# Finding the square that refutes an approximate density matrix: 9 electrons in 6 orbitals of MnH₆²⁻ with its Mn–H7 bond stretched to 2.75 Å

MnH₆²⁻, octahedral at the metal, with its Mn–H7 bond stretched from 1.67 to 2.75 Å. Bond lengths in Å: Mn–H3, Mn–H4, Mn–H5 1.67. We keep 9 electrons in 6 delocalized ROHF/def2-SVP orbitals of the doublet, named by their main parts, and freeze the other 24. Filled in the mean field: 1 = σ(Mn–H3) + σ(Mn–H4) + σ(Mn–H5), 2 = σ(Mn–H3) − σ(Mn–H4), 3 = σ(Mn–H4) − σ(Mn–H5), 4 = s(H7). Half filled: 5 = dyz(Mn). Empty: 6 = σ*(H4–Mn–H5). Only the repulsion integrals that round to at least 20 millihartree in size are kept, and the mean field of the others is included in h.

H = Σ h_pq E_pq + ½ Σ (pq|rs) (E_pq E_rs − δ_qr E_ps), where E_pq = a†_p↑ a_q↑ + a†_p↓ a_q↓. It is defined by these rounded integrals, in units of 10 millihartree, with h_pq = h_qp and (pq|rs) = (qp|rs) = (rs|pq). Any others are zero.
h11 = −239, h22 = −238, h33 = −204, h44 = −171, h55 = −301, h66 = −234, h12 = 5, h14 = 7, h16 = 34, h26 = −23, h46 = −12
(11|11) = 35, (11|22) = 34, (11|33) = 33, (11|44) = 19, (11|55) = 41, (11|66) = 38, (22|22) = 45, (22|33) = 26, (22|44) = 19, (22|55) = 42, (22|66) = 35, (33|33) = 36, (33|44) = 18, (33|55) = 31, (33|66) = 34, (44|44) = 45, (44|55) = 23, (44|66) = 20, (55|55) = 91, (55|66) = 60, (66|66) = 52
(12|12) = 7, (13|13) = 13, (16|16) = 8, (23|23) = 3, (26|26) = 4, (36|36) = 7, (56|56) = 2
(11|12) = −2, (11|14) = −2, (11|16) = −2, (11|26) = 2, (11|46) = 2, (22|12) = 6, (22|14) = −2, (22|16) = −5, (22|26) = 3, (22|46) = 2, (33|12) = −5, (33|16) = 3, (44|14) = 2, (44|16) = −2, (44|46) = −2, (55|12) = −5, (55|14) = −4, (55|16) = −17, (55|26) = 12, (55|46) = 6, (66|12) = −6, (66|14) = −3, (66|16) = −7, (66|26) = 7, (66|46) = 4
(13|23) = −6, (13|36) = 9, (16|26) = −5, (16|46) = −2, (23|36) = −4

Proved bounds are rounded outwards. Means, estimates and other approximate numbers below are rounded one at a time, so a list of them can miss its exact total in the last digit, and one that shows as zero may just be small.

Several common approximations to the lowest energy E of 9 electrons aren't the energy of any state, so they can fall below E. When one does, its one- and two-electron density matrices must give a negative mean to some operator that is really nonnegative. The aim is to find a simple one, a square |A|² = A†A, since the same squares are what a rigorous lower bound would need.

## A trial state

H is small enough to diagonalize numerically, so we use the ground state and its energy to choose a short trial state, allowing up to six configurations and 20 determinants in all. For an upper bound, mix these configurations, where |2222↑0⟩ means a†_1↑ a†_1↓ a†_2↑ a†_2↓ a†_3↑ a†_3↓ a†_4↑ a†_4↓ a†_5↑ acting on the vacuum, and so on:
φ1 = |2222↑0⟩
φ2 = |0222↑2⟩
φ3 = |↑↓22↑2⟩ − |↓↑22↑2⟩
φ4 = |2202↑2⟩
φ5 = |2022↑2⟩
φ6 = |↑22↓↑2⟩ − |↓22↑↑2⟩
The determinant |2222↑0⟩ has the energy −2·239 − 2·238 − 2·204 − 2·171 − 301 + 35 + 45 + 36 + 45 + 4·34 + 4·33 + 4·19 + 2·41 + 4·26 + 4·19 + 2·42 + 4·18 + 2·31 + 2·23 − 2·7 − 2·13 − 2·3 = −1020. By the Slater–Condon rules, the lower triangle of ⟨φi|H + 1020|φj⟩ is
φ1: 0
φ2: 8, 93
φ3: 10, −10, 186
φ4: 7, 13, 12, 84
φ5: 4, 7, −26, 3, 91
φ6: 4, −6, 0, 0, 0, 170
Take ψ = 50 φ1 − 4 φ2 − 3 φ3 − 3 φ4 − 3 φ5 − φ6. Then ⟨ψ|H + 1020|ψ⟩ = −4999 and ⟨ψ|ψ⟩ = 2554, so E ≤ −1020 − 4999/2554 ≤ −1021.95.

## Three approximations

For each excited configuration φk, let v be its matrix element with φ1, d its diagonal element in the matrix above, and s = ⟨φk|φk⟩. Second-order (Epstein–Nesbet) perturbation theory gives it the amplitude −v/d and lowers the energy by v²/d. Treating the excitations as independent solves each 2 × 2 problem with φ1 exactly, which lowers the energy by √((d/2s)² + v²/s) − d/2s. The coupled electron pair approximation CEPA(0) keeps the couplings between the excitations, and solves Σ_l K_kl t_l = −v_k, with K the excited configurations' block of the matrix above. Each excitation then lowers the energy by −v t. We confine all three methods to these configurations, which we picked from the single and double excitations of φ1 in the ground state.

| configuration | v | d | s | second order | independent | CEPA(0) t | −v t |
| --- | --- | --- | --- | --- | --- | --- | --- |
| φ2 | 8 | 93 | 1 | 0.688 | 0.683 | −0.082 | 0.656 |
| φ3 | 10 | 186 | 2 | 0.538 | 0.535 | −0.0618 | 0.618 |
| φ4 | 7 | 84 | 1 | 0.583 | 0.579 | −0.0599 | 0.419 |
| φ5 | 4 | 91 | 1 | 0.176 | 0.175 | −0.0533 | 0.213 |
| φ6 | 4 | 170 | 2 | 0.094 | 0.094 | −0.0264 | 0.106 |

The energies are about −1022.08 from second-order perturbation theory, −1022.07 from independent excitations and −1022.01 from CEPA(0). Diagonalizing gives E ≈ −1022.02 (computed, not proved), so two of them are too low. Consider second-order perturbation theory.

## Its density matrices

For u = φ1 + t φk, and E₁ the energy of φ1, ⟨u|H − E₁|u⟩ is 2tv + t²d, which is −v²/d at t = −v/d. So the method's energy is Σ w ⟨u|H|u⟩ for these unnormalized vectors u and weights w, with the amplitudes rounded:
u1 = φ1 − 0.086 φ2, with w = 1
u2 = φ1 − 0.054 φ3, with w = 1
u3 = φ1 − 0.083 φ4, with w = 1
u4 = φ1 − 0.044 φ5, with w = 1
u5 = φ1 − 0.024 φ6, with w = 1
u6 = φ1, with w = −4.023205
The last weight makes Σ w ⟨u|u⟩ = 1. With these rounded amplitudes, taking the means of all one- and two-electron operators by the same rule gives the energy −1022.08 and the occupations (1.978, 1.990, 1.986, 1.999, 1.000, 0.046), after rounding. Only φ1 has a negative weight. So a square can be negative only if it is smaller on the other vectors, taken together, than on φ1, for their lengths.

## The search

Let P_pp = a_p↓ a_p↑ and P_pq = a_q↓ a_p↑ + a_p↓ a_q↑ remove singlet pairs, let R_pq = (√2 a_q↑ a_p↑, a_q↓ a_p↑ + a_q↑ a_p↓, √2 a_q↓ a_p↓) remove a triplet pair, and let S_pq = ½ a_p† σ a_q, with σ the Pauli matrices. Write P12 for P_pq with p = 1 and q = 2, and so on, and sum a vector's square over its components. Squares of the P and R make up the D condition, those of their adjoints the Q condition, and those of the E and S the G condition. In each of the six types P, R, P†, R†, E and S, start from an operator A that annihilates φ1, and an operator B that takes φ1, or another configuration, to the same place as A takes an excited configuration. The mean of |A + cB|² is least at c = −⟨A†B⟩/⟨B†B⟩, where it is ⟨A†A⟩ − ⟨A†B⟩²/⟨B†B⟩. To find such pairs, compute these means for every A that annihilates φ1 and every B of its type that doesn't, apart from the E_pp and S_pp.

Of the 24 pairs with |⟨A†B⟩| > 0.02 and ⟨B†B⟩ > 0.1, the table has the eight with the largest ⟨A†B⟩²/⟨B†B⟩, taking at most two of each type.

| A | B | ⟨A†A⟩ | ⟨A†B⟩ | ⟨B†B⟩ | least mean |
| --- | --- | --- | --- | --- | --- |
| P66 | P11 | 0.0232 | −0.0860 | 0.9856 | 0.0157 |
| P66 | P33 | 0.0232 | −0.0830 | 0.9931 | 0.0163 |
| P11† | P66† | 0.0074 | −0.0860 | 0.9768 | −0.0002 |
| P12† | P66† | 0.01166 | 0.10800 | 0.97680 | −0.0003 |
| E16 | E61 | 0.02178 | −0.17200 | 1.95359 | 0.0066 |
| E36 | E63 | 0.0138 | −0.1660 | 1.9536 | −0.0003 |
| S16 | S61 | 0.01633 | 0.12900 | 1.46519 | 0.0050 |
| S36 | S63 | 0.01033 | 0.12450 | 1.46519 | −0.0002 |

An operator can take part in several excitations, and then it needs a partner for each. So in each type, take up to ten operators from the leading pairs, and try every set of two to four of them that has an A and a B and is connected by means above 0.02 in size. The best set is the one whose matrix of means ⟨X†Y⟩ has the lowest eigenvalue, after a penalty for each extra operator. Of the 96 sets tried, here is the best in each type, unless it has only two operators, with the lower triangle of its matrix of means.

For removing a singlet pair:
P66: 0.0232
P11: −0.0860, 0.9856
P33: −0.0830, 0.0000, 0.9931
P12: 0.1080, 0.0000, 0.0000, 1.9802
Before rounding, its lowest eigenvalue is about 0.0028.

For adding a singlet pair:
P11†: 0.0074
P33†: 0.0000, 0.0069
P12†: 0.0000, 0.0000, 0.0117
P66†: −0.0860, −0.0830, 0.1080, 0.9768
Before rounding, its lowest eigenvalue is about −0.0171.

For moving an electron:
E16: 0.0218
E26: 0.0000, 0.0097
E61: −0.1720, 0.1080, 1.9536
E62: 0.1080, −0.0880, 0.0000, 1.9536
Before rounding, its lowest eigenvalue is about −0.0140.

For moving an electron with a spin matrix:
S16: 0.0163
S26: 0.0000, 0.0073
S61: 0.1290, −0.0810, 1.4652
S62: −0.0810, 0.0660, 0.0000, 1.4652
Before rounding, its lowest eigenvalue is about −0.0105.

## A negative square

Among the best sets of each type, the most negative eigenvalue is about −0.0171, and comes from adding a singlet pair. Rounding its eigenvector gives the square
|−0.93 P11† − 0.92 P33† + P12† − 0.27 P66†|²
Its matrix elements ⟨u|·|u⟩ in u1, u2, u3, u4, u5 and u6 are about 0.03611, 0.02624, 0.03750, 0.07290, 0.07290 and 0.07290. With their weights these add up to about −0.04764, and exact arithmetic confirms that the sum is negative. In ψ, which is a real state, the same square has the mean 0.00041.

## Result

So it is proved that no state, pure or mixed, has these density matrices: they break the Q condition. The lowest eigenvalues of the whole D, Q and G matrices, in these operators, are about −0.0002, −0.0224 and −0.0160. Imposing all three conditions and minimizing gives a lower bound of about −1022.06 (computed, not proved), which rules out the approximate energy too, by 0.02.